Quenched free energy of a disordered hard-core gas on a chain

No two neighbouring sites of an infinite chain may both be occupied. A step adds a site, with weight u if occupied or v if empty. Steps are independently of type A with (u, v) = (5, 1) or B with (u, v) = (1, 5), with probabilities 4/5 and 1/5. Bound γ = lim ⟨ln Z⟩/N = −βf per step.

Bounds are rounded outwards (lower ones down, upper ones up), as are the least and greatest ratios below. Gaps come from the printed numbers.

The state is the last site, empty or occupied. From the old state (row) to the new (column), the transfer matrices are A = [1 5; 1 0] and B = [5 1; 5 0].

By Jensen, averaging Z itself bounds γ from above: (4/5)A + (1/5)B = [9 21; 9 0]/5 has the characteristic polynomial 25λ² − 45λ − 189 and top eigenvalue (9 + 3√93)/10 ≈ 3.7931, so γ ≤ 1.3332. Multiplying each type's matrix by some c > 0 only adds ⟨ln c⟩ to γ, but can improve this annealed bound (Morita). Annealing shifts the types' frequencies to 0.619 and 0.381, and c = (3, 1) counters that. It gives [17 61; 17 0]/5, with eigenvalue (17 + 3√493)/10 ≈ 8.36108, and subtracting (4/5) ln 3 leaves γ ≤ 1.2447. Such weights on runs of 2, 3 and 4 steps give 1.2415, 1.24083 and 1.24056. From below, ln Z is convex in the entries' logarithms, so each entry may be replaced by its geometric mean: [1.3797 3.6239; 1.3797 0] has eigenvalue 3.0299, and γ ≥ 1.1085.

End the product of matrices with the column e = (3, 1), which doesn't change γ. A step M after the k steps W multiplies Z by a weighted mean of the ratios of WMe's components to We's, whatever came earlier. So the mean logarithms of the least and greatest ratio bound γ.
k = 0: Ae = (8, 3): 8/3 to 3; Be = (16, 15): 16/3 to 15. So (4/5) ln(8/3) + (1/5) ln(16/3) ≤ γ ≤ (4/5) ln 3 + (1/5) ln 15, or 1.119 ≤ γ ≤ 1.421.
k = 1: AAe = (23, 8): 8/3 to 23/8; ABe = (91, 16): 16/3 to 91/8; BAe = (43, 40): 8/3 to 43/16; BBe = (95, 80): 16/3 to 95/16. So (4/5) ln(8/3) + (1/5) ln(16/3) ≤ γ ≤ (16/25) ln(23/8) + (4/25) ln(91/8) + (4/25) ln(43/16) + (1/25) ln(95/16), or 1.119 ≤ γ ≤ 1.295.
k = 2: AAAe = (63, 23): 63/23 to 23/8; AABe = (171, 91): 171/23 to 91/8; ABAe = (243, 43): 243/91 to 43/16; ABBe = (495, 95): 495/91 to 95/16; BAAe = (123, 115): 123/43 to 23/8; BABe = (471, 455): 471/43 to 91/8; BBAe = (255, 215): 51/19 to 43/16; BBBe = (555, 475): 111/19 to 95/16. So 1.209 ≤ γ ≤ 1.295.
k = 3: AAAAe = (178, 63): 63/23 to 178/63; AAABe = (626, 171): 171/23 to 626/63; AABAe = (458, 243): 243/91 to 458/171; AABBe = (970, 495): 495/91 to 970/171; ABAAe = (698, 123): 123/43 to 698/243; ABABe = (2746, 471): 471/43 to 11.301; ABBAe = (1330, 255): 51/19 to 266/99; ABBBe = (2930, 555): 111/19 to 586/99; BAAAe = (338, 315): 63/23 to 338/123; BAABe = (946, 855): 171/23 to 946/123; BABAe = (1258, 1215): 243/91 to 2.671; BABBe = (2570, 2475): 495/91 to 5.457; BBAAe = (730, 615): 123/43 to 146/51; BBABe = (2810, 2355): 471/43 to 562/51; BBBAe = (1490, 1275): 51/19 to 298/111; BBBBe = (3250, 2775): 111/19 to 650/111. The unrounded ratios give 1.209 ≤ γ ≤ 1.256.

Gaps are relative to the plain annealed bound's excess over the last row's midpoint, 0.0928.
k | sequences | γ ≥ | γ ≤ | gap | time
3 | 16 | 1.209 | 1.256 | 51% | <0.01 s
4 | 32 | 1.232 | 1.256 | 26% | <0.01 s
5 | 64 | 1.232 | 1.245 | 14% | <0.01 s
6 | 128 | 1.2381 | 1.2448 | 7.2% | <0.01 s
7 | 256 | 1.2381 | 1.2417 | 3.9% | <0.01 s
8 | 512 | 1.2398 | 1.2417 | 2.0% | <0.01 s
10 | 2,048 | 1.24026 | 1.24079 | 0.57% | 0.01 s
12 | 8,192 | 1.24039 | 1.24055 | 0.17% | 0.04 s
14 | 32,768 | 1.240433 | 1.240474 | 0.044% | 0.2 s
16 | 131,072 | 1.240443 | 1.240455 | 0.013% | 0.7 s
18 | 524,288 | 1.2404460 | 1.2404491 | 0.0033% | 3 s

The periodic chain AABAA = [336 305; 181 155] grows at 1.2418 per step, above γ. Long pure stretches, with eigenvalues (1 + √21)/2 and (5 + 3√5)/2, give 1.1746, below γ.